Eight spin-½ fermions on Haldane's sphere at 2l = 17 with Gaussian repulsion in the n = 1 level, total spin 3

N = 8 spin-½ fermions share the 18 orbitals of one Landau level on a sphere, a finite shell with l = 17/2. That is the value 2l = (5/2) N − 3 of Halperin's singlet ν = 2/5 state. With n_m the number of pairs of angular momentum 2l − m (spin triplets for odd m, singlets otherwise), and Haldane's pseudopotentials V_m as coefficients,
H = 0.562 n₀ + 0.465 n₁ + 0.385 n₂ + 0.318 n₃ + 0.262 n₄ + 0.216 n₅ + 0.179 n₆ + 0.148 n₇ + 0.123 n₈ + 0.104 n₉ + 0.088 n₁₀ + 0.075 n₁₁ + 0.066 n₁₂ + 0.058 n₁₃ + 0.053 n₁₄ + 0.049 n₁₅ + 0.046 n₁₆ + 0.045 n₁₇.
These are the rounded values for exp(−r²/8) in the n = 1 Landau level, with r the chord in magnetic lengths ℓ and radius √(15/2). There is no neutralizing background. Bound the lowest energy E with total spin S = 3.

Bounds are rounded outwards (lower ones down, upper ones up), and the certificate's constant down. Gaps come from the printed numbers, and the shares of the excess are rounded to sum to 100%.

The 18 numbers n_m ≥ 0 sum to 28, of which S(S + 1)/2 + 3N(N − 2)/8 = 24 are triplets. Spread evenly over the pair states they give 6.861, the mean energy of all 529,074 states with S = S_z = 3. The best S = 3 vector in 18,294 occupation states (5 s) gives E ≤ 5.914. Gaps to the upper bound are given as shares of the 0.947 gained below that mean.

Minimizing ⟨H⟩ over mean n_m, under conditions that every state obeys, bounds E from below. The rank-k density multipole has the square G_k = 8 + 2 Σ R_k(m) n_m ≥ 0, where the 6j symbol in R_k(m) = 18(−1)^m{17/2 17/2 17−m; 17/2 17/2 k} makes it a polynomial in x = (17 − m)(18 − m)/161.5 − 1: R₁ = x, R₂ = (969 x² + 6 x − 323)/640. The spin density gives G′_k = 24 + 2 (Σ_triplet − 3 Σ_singlet) R_k n_m ≥ 0.
With G₁ alone, the minimum 5.314 has n₅ = 354/23, n₆ = 4 and n₇ = 198/23, where R₁ ≈ −0.034, −0.183, −0.319 and G₁ = 0.
With G₁ and G₂ alone, the minimum 5.855 has n₃ ≈ 6.46, n₄ = 4, n₅ ≈ 11.49 and n₁₇ ≈ 6.06, where R₂ ≈ −0.365, −0.479, −0.503, 1.000 and G₁ = G₂ = 0.
With G₁, …, G₃ alone, the minimum 5.868 has n₁ ≈ 3.19, n₅ ≈ 18.83, n₁₁ ≈ 1.50, n₁₆ = 4 and n₁₇ ≈ 0.476, where R₃ ≈ −0.211, 0.036, 0.110, −0.926, −1.000 and G₁ = G₂ = G₃ = 0.
With G₁, …, G₈ alone, the minimum 5.869 has n₁ ≈ 2.92, n₃ ≈ 1.11, n₅ ≈ 17.40, n₈ ≈ 0.847, n₁₁ ≈ 0.629, n₁₃ ≈ 1.31, n₁₆ ≈ 3.15 and n₁₇ ≈ 0.638, where R₇ ≈ −0.226, −0.074, −0.062, −0.004, −0.079, 0.438, −0.653, −1.000 and G₁ = G₂ = G₃ = G₅ = G₆ = G₇ = 0.
Each row gives the bound, and the multipole that its minimum violates most (relative to its constant term), both from unrounded n_m.
conditions | E ≥ | gap | worst multipole | time
G_k, k ≤ 1 | 5.314 | 63% | G₂ = −17 | 1 ms
G_k, k ≤ 2 | 5.855 | 6.2% | G₁₁ = −11 | 2 ms
G_k, k ≤ 3 | 5.868 | 4.9% | G₁₁ = −6.6 | 3 ms
G_k, k ≤ 4 | 5.868 | 4.9% | G₁₁ = −6.6 | 3 ms
G_k, k ≤ 5 | 5.868 | 4.9% | G₁₁ = −6.5 | 3 ms
G_k, k ≤ 6 | 5.868 | 4.9% | G₁₁ = −5.8 | 4 ms
G_k, k ≤ 8 | 5.869 | 4.8% | G₁₁ = −7.4 | 5 ms
G_k, k ≤ 10 | 5.869 | 4.8% | G₁₁ = −7.4 | 6 ms
G_k, k ≤ 12 | 5.870 | 4.6% | all ≥ 0 | 7 ms
all G_k, G′_k | 5.870 | 4.6% | all ≥ 0 | 30 ms
Onsager's choice, subtracting the potential's own multipole expansion, gives 5.863 (gap 5.4%).

A rounded certificate for the full linear program subtracts
0.13984 G₁ + 0.03406 G₂ + 0.00155 G₃ + 0.00001 G₇ + 0.00028 G₁₁ + 0.00013 G₁₂ + 0.00038 (triplets − 24)
from H, leaving the constant −1.39784 and pair energies ≥ 0.25957. So E ≥ 28·0.25957 − 1.39784 ≥ 5.870. The best trial state's excess of 0.044 over that sits, by unrounded values, in G₂ (58%), G₃ (16%), G₁ (8%), n₉ (4%) and n₃ (4%), with the other 10% in smaller terms.

For cubic O, O†O + OO† has no three-body part, so it constrains the n_m too. Its positivity for O = a†a†a† (T1: 46 blocks up to 6×6, 90 ms) leaves the bound as it is. Adding O = a†a†a (T2: 51 blocks up to 18×18, 0.3 s) gives 5.886 (gap 3.0%). In all, 5.886 ≤ E ≤ 5.914, with the lower bound from the run with T2, whose own certificate isn't printed.

The mean n_m for m ≤ 9 at each optimum, and the structure factor from all the unrounded n_m (uncertified):
m | x | spread evenly | linear program | + T1, T2 | best trial
0 | 0.89 | 0.82 | 0 | 0.00 | 0.01
1 | 0.68 | 5.18 | 2.99 | 0.78 | 2.21
2 | 0.49 | 0.73 | 0 | 1.67 | 0.60
3 | 0.30 | 4.55 | 0 | 7.25 | 6.07
4 | 0.13 | 0.63 | 2.94 | 1.09 | 0.75
5 | −0.03 | 3.92 | 14.60 | 5.06 | 5.52
6 | −0.18 | 0.54 | 0 | 0.32 | 0.61
7 | −0.32 | 3.29 | 1.74 | 3.30 | 3.69
8 | −0.44 | 0.44 | 0 | 0.28 | 0.55
9 | −0.55 | 2.67 | 0 | 2.24 | 2.35
G_k/8 for k = 1, …, 12, linear program: 0, 0, 0, 3.15, 0, 0.01, 0, 2.22, 1.44, 0.97, 0, 0.
+ T1, T2: 0.00, 0.02, 0.27, 1.28, 1.46, 1.17, 0.95, 0.76, 0.61, 0.59, 0.62, 0.50.
Best trial: 0.003, 0.09, 0.56, 1.25, 1.04, 0.93, 0.82, 0.74, 0.65, 0.59, 0.56, 0.56.

The same conditions, spin by spin:
S | E ≥ | E ≤
0 | 5.886 | 5.903
1 | 5.886 | 5.911
2 | 5.886 | 5.911
3 | 5.886 | 5.914
4 | 5.887 | 5.910
No spin is excluded for the ground state. A Zeeman term −B S_z forces S = 4 when B > 0.024.